Combining N-representability conditions on a budget: the valence electrons of BF⁻ at 1.45 Å

BF⁻, with its nuclei 1.45 Å apart along z. We keep 11 electrons in 9 localized ROHF/cc-pVDZ orbitals of the doublet, and freeze the other 4. Filled in the mean field: 1 = σ(B–F), 2 = sp(F), 3 = px(F), 4 = py(F), 5 = s(B). Half filled: 6 = px(B). Empty: 7 = py(B), 8 = σ*(B–F), 9 = outer s(B). Outer orbitals lie beyond the valence shells.

H = Σ h_pq E_pq + ½ Σ (pq|rs)(E_pq E_rs − δ_qr E_ps), where E_pq = a_p†a_q + b_p†b_q, and a and b annihilate up and down electrons. Our bounds are for this finite model, defined by these rounded integrals, with h_pq = h_qp, (pq|rs) = (qp|rs) = (rs|pq) and all others zero. Repulsion integrals under 15 were replaced by their mean field. All energies are in millihartree.
h11 = −7117, h22 = −6897, h33 = −6499, h44 = −6450, h55 = −3121, h66 = −3154, h77 = −3497, h88 = −4216, h99 = −2420, h12 = −500, h15 = −131, h18 = 1026, h19 = −132, h25 = −19, h28 = 59, h29 = 366, h36 = 623, h47 = 711, h58 = −468, h59 = 507, h89 = 22
(11|11) = 981, (11|22) = 665, (11|33) = 777, (11|44) = 771, (11|55) = 320, (11|66) = 358, (11|77) = 408, (11|88) = 601, (11|99) = 309, (22|22) = 1017, (22|33) = 805, (22|44) = 795, (22|55) = 235, (22|66) = 283, (22|77) = 312, (22|88) = 437, (22|99) = 253, (33|33) = 849, (33|44) = 759, (33|55) = 265, (33|66) = 316, (33|77) = 340, (33|88) = 488, (33|99) = 270, (44|44) = 831, (44|55) = 266, (44|66) = 306, (44|77) = 352, (44|88) = 486, (44|99) = 271, (55|55) = 459, (55|66) = 387, (55|77) = 430, (55|88) = 390, (55|99) = 398, (66|66) = 383, (66|77) = 381, (66|88) = 378, (66|99) = 347, (77|77) = 478, (77|88) = 430, (77|99) = 379, (88|88) = 507, (88|99) = 356, (99|99) = 363
(12|12) = 17, (13|13) = 96, (14|14) = 95, (18|18) = 129, (23|23) = 110, (24|24) = 107, (28|28) = 20, (34|34) = 40, (36|36) = 32, (38|38) = 21, (47|47) = 43, (48|48) = 21, (56|56) = 76, (57|57) = 83, (58|58) = 48, (59|59) = 73, (67|67) = 20, (68|68) = 24, (69|69) = 27, (78|78) = 30, (79|79) = 22, (89|89) = 17
(11|12) = 18, (11|18) = −188, (11|19) = 22, (11|28) = −25, (11|29) = −38, (11|36) = −80, (11|47) = −89, (11|58) = 78, (11|59) = −62, (22|12) = 17, (22|18) = −159, (22|19) = 18, (22|25) = 15, (22|28) = 56, (22|29) = −78, (22|36) = −122, (22|47) = −137, (22|58) = 55, (22|59) = −30, (33|12) = 43, (33|18) = −174, (33|19) = 18, (33|29) = −54, (33|36) = −116, (33|47) = −112, (33|58) = 62, (33|59) = −39, (44|12) = 42, (44|18) = −170, (44|19) = 20, (44|29) = −52, (44|36) = −98, (44|47) = −128, (44|58) = 62, (44|59) = −38, (55|18) = 45, (55|28) = −29, (55|36) = 24, (55|47) = 30, (55|58) = −37, (55|59) = −99, (66|18) = 26, (66|28) = −25, (66|36) = 16, (66|59) = −80, (77|18) = 32, (77|28) = −32, (77|47) = 24, (77|59) = −96, (88|18) = −31, (88|28) = −31, (88|36) = −17, (88|47) = −17, (88|58) = 30, (88|59) = −89, (99|18) = 30, (99|28) = −22, (99|36) = 15, (99|47) = 18, (99|58) = −26, (99|59) = −80
(12|18) = −19, (13|23) = 62, (13|26) = −18, (13|38) = −26, (13|56) = 16, (13|68) = 23, (14|24) = 61, (14|27) = −21, (14|48) = −25, (14|57) = 18, (14|78) = 27, (18|28) = −15, (18|29) = 21, (18|36) = 48, (18|47) = 57, (18|59) = −19, (23|26) = −29, (24|27) = −32, (29|47) = 16, (36|47) = 30, (56|68) = 19, (56|69) = −21, (57|78) = 23, (59|89) = −15

What is the best lower bound on the energy E of the lowest doublet that we can find, if the conditions that we add to P, Q and G may cost 6000 in all? The variational 2-RDM (two-electron reduced density matrix) lower bound, or bootstrap, is a semidefinite program. Its unknowns are the one- and two-body moments (expectation values), and it minimizes ⟨H⟩ under conditions that the true state meets. The moments that it finds, the minimizer, need not be those of any state. They can be taken real, and averaged over spin rotations and the changes of orbitals' signs that leave H unchanged. For an open shell, averaging over rotations makes the program smaller but the bound weaker. We start with the sum rules ⟨N⟩ = 11, ⟨E_pq N⟩ = 11⟨E_pq⟩ and ⟨S²⟩ = ¾, and with ⟨O†O⟩ ≥ 0 for every O that removes two electrons (the P condition), adds two (Q) or moves one (G).

For orbital 1, say, α1 = a1†a1, β1 = b1†b1, α1′ = 1 − α1, n1 = E11, m1 = 2 − n1, q1 = n1 − 1, S1 is its spin, and z1 and s1 project on zero and single occupation. A configuration lists the number of electrons in each orbital. The upper bound comes from a truncated configuration-interaction (CI) trial state, here CISDT (up to three electrons moved from 222221000), at −34333.780. Its main configurations, with their weights rounded down, are 222221000 95.3%, 222201200 2.2%, 122121110 0.38%, 022221020 0.27%, 222201002 0.24%, 222121100 0.20%. We build several such states with the help of full CI, which is affordable here, and pick one with a small error. Full CI also guides the search, by showing how much is left to gain. Numbers are computed in floating point unless they are called proved. Proved bounds are rounded outwards. Unproved energies and gains can be off by 1 in their last digit, as we round them so that they add up. Working uses the printed numbers, an expectation value given without working uses the unrounded moments, and a 0 may be a small number rounded.

P, Q and G give −34344.761, which leaves a gap of 10.981. We show a few of the moments, rounded, in units of 10⁻⁴. We mostly pick ones that differ a lot from the trial state's, or that a test below depends on.
moment | meaning | trial state | minimizer
s6 | px(B) singly occupied | 9968 | 9637
z5 | s(B) empty | 261 | 380
m5n7 | holes in s(B) times electrons in py(B) | 910 | 1354
S5·S7 | spin correlation of s(B) and py(B) | 0 | 10
S6·S7 | spin correlation of px(B) and py(B) | 1 | 168
E85 | an electron from s(B) to σ*(B–F) | 190 | 165
E65E86 | electrons from s(B) to px(B) and from px(B) to σ*(B–F) | −629 | −1453
Against the trial state, the minimizer changes the terms of H that move no electrons by +20.42. Among the others, it saves most on moving an electron from s(B) to σ*(B–F) (−5.13), then a pair from s(B) to py(B) (−3.73), then a pair from σ(B–F) to σ*(B–F) (−2.45).

Erdahl's T1 condition is ⟨O†O + OO†⟩ ≥ 0 for any sum O of products of three annihilators. The three-body terms cancel. T2 is like T1, but for products of a creator followed by two annihilators. The negative eigenvalues of the whole T1 matrix, over spin orbitals, add up to −2305 in those units, with most weight on products of the orbitals 567 (21%), 168 (6%), 158 (5%) and 558 (4%). Those of T2 add up to −9182, led by 5†56 (6%), 8†68 (3%), 5†58 (3%) and 7†58 (3%).

To find the numbered tests, we scan thousands of simple inequalities at the minimizer, and pick a few that it breaks, favouring short ones with a large estimated gain.

(1) This tests the amplitude for moving an electron from s(B) to σ*(B–F) with the T2 operators u = b5†a5b6, v = b5†a6b8 and w = b8†a5b6, writing (u,v) for ⟨u†v + vu†⟩.
(u,u) = ⟨α5β5′β6 + α5′β5β6′⟩ = ⟨½ m5 − z5 − ⅔ S5·S6⟩ = ½(791) − 380 − ⅔(47) ≈ −15.8, which is already impossible
(v,v) = ⟨β5′α6β8 + β5α6′β8′⟩ = ⟨½ − ¼ m5 − ½ q6 − ¼ n8 + ¼ m5q6 + ¼ m5n8 + ¼ q6n8 + ⅓ S5·S6 − ⅓ S5·S8 − ⅓ S6·S8⟩ = 5000 − ¼(791) − ½(−151) − ¼(275) + ¼(44) + ¼(388) + ¼(24) + ⅓(47) − ⅓(2) − ⅓(−66) = 4960
(w,w) = ⟨α5β6β8′ + α5′β6′β8⟩ = ⟨½ − ¼ m5 + ½ q6 − ¼ n8 − ¼ m5q6 + ¼ m5n8 − ¼ q6n8 − ⅓ S5·S6 + ⅓ S5·S8 − ⅓ S6·S8⟩ = 5000 − ¼(791) + ½(−151) − ¼(275) − ¼(44) + ¼(388) − ¼(24) − ⅓(47) + ⅓(2) − ⅓(−66) = 4745
(u,v) = ⟨a6†b8†b6a5⟩ = ⟨⅙ E85 + ⅙ E85q6 + ⅓ E65E86⟩ = ⅙(165) + ⅙(64) + ⅓(−1453) ≈ −446
(u,w) = ⟨b8†b5α5′ − b8†b5β6⟩ = ⟨−⅙ E85 + ½ E85m5 − ⅙ E85q6 + ⅙ E65E86⟩ = −⅙(165) + ½(−9) − ⅙(64) + ⅙(−1453) ≈ −285
(v,w) = 0
For O = 13u + v + w, (O,O) = 169(−15.8) + 4960 + 4745 + 26(−446) + 26(−285) + 2(0) ≈ −11971, which is impossible. The trial state gives 8178.

(2) This tests the spins and occupations of s(B), px(B) and py(B) with the T1 operators u = a5a6b7 and v = a5b6a7.
(u,u) = ⟨α5α6β7 + α5′α6′β7′⟩ = ⟨¼ m5 + ¼ n7 − ¼ m5q6 − ¼ m5n7 + ¼ q6n7 + ⅓ S5·S6 − ⅓ S5·S7 − ⅓ S6·S7⟩ = ¼(791) + ¼(1001) − ¼(44) − ¼(1354) + ¼(−226) + ⅓(47) − ⅓(10) − ⅓(168) ≈ −1.7, which is already impossible
(v,v) = ⟨α5β6α7 + α5′β6′α7′⟩ = ⟨¼ m5 + ¼ n7 − ¼ m5q6 − ¼ m5n7 + ¼ q6n7 − ⅓ S5·S6 + ⅓ S5·S7 − ⅓ S6·S7⟩ = ¼(791) + ¼(1001) − ¼(44) − ¼(1354) + ¼(−226) − ⅓(47) + ⅓(10) − ⅓(168) ≈ −26.3, which is already impossible
(u,v) = ⟨−a6†b7†b6a7⟩ = ⟨⅔ S6·S7⟩ = ⅔(168) = 112
For O = u − v, (O,O) = −1.7 + (−26.3) − 2(112) = −252, which is impossible. The trial state gives 118.

(3) This tests the amplitude for moving an electron from s(B) to σ*(B–F) with the T2 operators u = b5†a5b6, v = b5†a6b8 and w = a8†a5a6.
(u,u) = ⟨α5β5′β6 + α5′β5β6′⟩ = ⟨½ m5 − z5 − ⅔ S5·S6⟩ = ½(791) − 380 − ⅔(47) ≈ −15.8, which is already impossible
(v,v) = ⟨β5′α6β8 + β5α6′β8′⟩ = ⟨½ − ¼ m5 − ½ q6 − ¼ n8 + ¼ m5q6 + ¼ m5n8 + ¼ q6n8 + ⅓ S5·S6 − ⅓ S5·S8 − ⅓ S6·S8⟩ = 5000 − ¼(791) − ½(−151) − ¼(275) + ¼(44) + ¼(388) + ¼(24) + ⅓(47) − ⅓(2) − ⅓(−66) = 4960
(w,w) = ⟨α5α6α8′ + α5′α6′α8⟩ = ⟨½ − ¼ m5 + ½ q6 − ¼ n8 − ¼ m5q6 + ¼ m5n8 − ¼ q6n8 + ⅓ S5·S6 − ⅓ S5·S8 − ⅓ S6·S8⟩ = 5000 − ¼(791) + ½(−151) − ¼(275) − ¼(44) + ¼(388) − ¼(24) + ⅓(47) − ⅓(2) − ⅓(−66) = 4775
(u,v) = ⟨a6†b8†b6a5⟩ = ⟨⅙ E85 + ⅙ E85q6 + ⅓ E65E86⟩ = ⅙(165) + ⅙(64) + ⅓(−1453) ≈ −446
(u,w) = ⟨a8†b6†b5a6⟩ = ⟨⅙ E85 + ⅙ E85q6 + ⅓ E65E86⟩ = ⅙(165) + ⅙(64) + ⅓(−1453) ≈ −446
(v,w) = ⟨−a8†b8†b5a5⟩ = ⟨−½ E85²⟩ = −½(−1147) = 573.5
For O = 14u + v + w, (O,O) = 196(−15.8) + 4960 + 4775 + 28(−446) + 28(−446) + 2(573.5) ≈ −17191, which is impossible. The trial state gives 8318.

(4) While py(B) holds one electron, the other orbitals have spin 0 or 1, to make ½ in all. Then S7·S = ½(S² + S7² − (S − S7)²) is ¾ or −¼. So S7·S ≤ ¾ s7.
⟨S7·S⟩ = ⟨¾ s7 + S1·S7 + S2·S7 + S3·S7 + S4·S7 + S5·S7 + S6·S7 + S7·S8 + S7·S9⟩ = ¾(340) + (−4) + (−2) + (−2) + (−85) + 10 + 168 + 7 + 1 = 348
⟨¾ s7 − S7·S⟩ = ¾(340) − 348 = −93, which is impossible. The trial state gives 59. Mixing in 93/152 ≈ 61% of the trial state would repair it, so alone it can close at most that much of the gap.

Braces limit O to some orbitals. Three sets in braces give the orbitals for each of O's three factors. Doublet or quartet limits O to that spin. We can ask that a few orbitals have a positive reduced density matrix, with only the electron numbers and spins that the other orbitals can complete. Its higher moments are new unknowns, shared with any other condition on those orbitals.
A condition's cost is its number of Lagrange multipliers: one for an equation or inequality, and r(r + 1)/2 for each spin block with r rows, which makes 10044 for P, Q and G. Its least eigenvalue is that of its matrix at the current minimizer, in the moments' units, with a row for each distinct product of operators. Its gain is the rise in the bound when we add it and solve again. A density matrix has a row for each allowed state. Higher moments are chosen to make the least eigenvalue as large as possible, even where kept conditions share them.
These are the candidates, each tried on its own. Some come from the tests. The others are of types drawn at random, with any orbitals picked from many choices for a large estimated gain, at this minimizer or at the one with another candidate added.
condition | cost | least eigenvalue | gain
(a) (4) alone | 1 | – | 0.117
(b) T1 on {3,6}{4,7}{5,9} | 172 | −168 | 0.360
(c) T2 on {5,6,8} | 423 | −194 | 1.476
(d) doublet T2 on {5,8,9}†{6,7}{5,8,9} | 666 | −240 | 2.644
(e) T2 on {5,8,9}†{6,8}{5,6,9} | 681 | −240 | 3.298
(f) density matrix of {1,5,6,8} | 944 | −4.4 | 3.116
(g) T1 on {3,5,6,7,8,9} | 2695 | −206 | 2.303
(h) quartet T1 | 3570 | −49 | 1.017

Do the gains add? We try some pairs.
conditions | cost | sum of their gains | gain together
(a) and (d) | 667 | 2.761 | 2.958
(a) and (g) | 2696 | 2.420 | 2.303
(a) and (h) | 3571 | 1.134 | 1.017
(b) and (f) | 1116 | 3.476 | 3.480
(b) and (g) | 2867 | 2.663 | 2.305
(c) and (g) | 3118 | 3.779 | 2.933
(c) and (h) | 3993 | 2.493 | 2.277
(d) and (e) | 1347 | 5.942 | 3.532
(d) and (h) | 4236 | 3.661 | 3.024
(e) and (f) | 1625 | 6.414 | 4.731
(e) and (h) | 4251 | 4.315 | 3.650
(f) and (g) | 3639 | 5.419 | 4.504
Of these pairs, (d) and (e) overlap most, by 2.410. (a) and (d) help each other most, by 0.197.

These are all the combinations that fit the budget and leave no room for another candidate.
conditions | cost | sum of their gains | gain together
(a), (b), (c), (d), (e), (f) and (g) | 5582 | 13.314 | 5.627
(a), (b), (c), (d), (e) and (h) | 5513 | 8.912 | 4.031
(a), (b), (c), (d), (f) and (h) | 5776 | 8.730 | 4.840
(a), (b), (c), (e), (f) and (h) | 5791 | 9.384 | 4.980
(a), (d), (e), (f) and (h) | 5862 | 10.192 | 5.048
We keep (a), (b), (c), (d), (e), (f) and (g). Adding up the separate gains would have made the same choice.

The gap is now 5.354. What is still wrong with the minimizer?
moment | meaning | trial state | minimizer
n7 | electrons in py(B) | 565 | 896
s6 | px(B) singly occupied | 9968 | 9752
S5·S7 | spin correlation of s(B) and py(B) | 0 | 7
S6·S7 | spin correlation of px(B) and py(B) | 1 | 46
E85 | an electron from s(B) to σ*(B–F) | 190 | 195
Against the trial state, the minimizer changes the terms of H that move no electrons by +15.25. Among the others, it saves most on moving an electron from s(B) to σ*(B–F) (−2.14), then an electron from σ(B–F) to sp(F) (−2.07), then an electron from px(F) to px(B) (−1.55).

The negative eigenvalues of T1 add up to −628, led by 477 (7%), 478 (7%), 577 (7%) and 566 (4%). Those of T2 add up to −3117, led by 8†59 (3%), 5†48 (3%), 5†57 (2%) and 5†47 (2%).

(5) Let T = S4 + S7, the spin of py(F) and py(B), and R = S − T. They must couple to spin ½, so T·S = ½(S² + T² − R²) is 0 if T² = 0, and otherwise has these ranges: T² = ¾, −¼ to ¾; T² = 2, −½ to 1. So T² − T·S ≥ 0.
⟨T·R⟩ = ⟨S1·S4 + S2·S4 + S3·S4 + S4·S5 + S4·S6 + S4·S8 + S4·S9 + S1·S7 + S2·S7 + S3·S7 + S5·S7 + S6·S7 + S7·S8 + S7·S9⟩ = −2 + 1 + 2 + 3 + (−1) + 6 + (−9) + 1 + 0 + (−1) + 7 + 46 + 1 + 4 = 58
With T·S = T² + T·R, ⟨T² − T·S⟩ = ⟨−T·R⟩ = −58, which is impossible. The trial state gives 0.2.

T2′ extends T2 by letting each of its two squares add its own single annihilators, on any of the same orbitals, to O.
Leaving out each addition in turn would lose 0.000, 0.005, 0.000, 0.139, 0.228, 1.369 and 0.518. So T2 on {5,6,8}, for one, could now be dropped. For comparison, P, Q and G would leave 6.017 with all of T1 at a cost of 32490, or 0.897 with all of T2′ at a cost of 332028.

For the member of the multiplet with Sz = S, which S₊ annihilates, instead of the average over rotations, P, Q and G alone would cost 29151 and leave an energy gap of 5.546.

For the conditions that we kept, the Lagrange multipliers write H as a constant plus terms with nonnegative expectation values (a sum-of-squares certificate, too long to print). Rounding them and the trial state, checking in exact arithmetic and rounding the result outwards proves −34339.134 ≤ E ≤ −34333.779.
Evaluating the certificate in the trial state shows where the remaining gap is, rounded so as to add up: 0.408 in P, 1.137 in Q, 2.204 in G, 0.112 in T1 on {3,6}{4,7}{5,9}, 0.377 in doublet T2 on {5,8,9}†{6,7}{5,8,9}, 0.208 in T2 on {5,8,9}†{6,8}{5,6,9}, 0.444 in the density matrix of {1,5,6,8} and 0.464 in T1 on {3,5,6,7,8,9}. The other conditions have under 0.001 each. Full CI gives −34334.325, so 0.545 of the gap is the trial state's own error.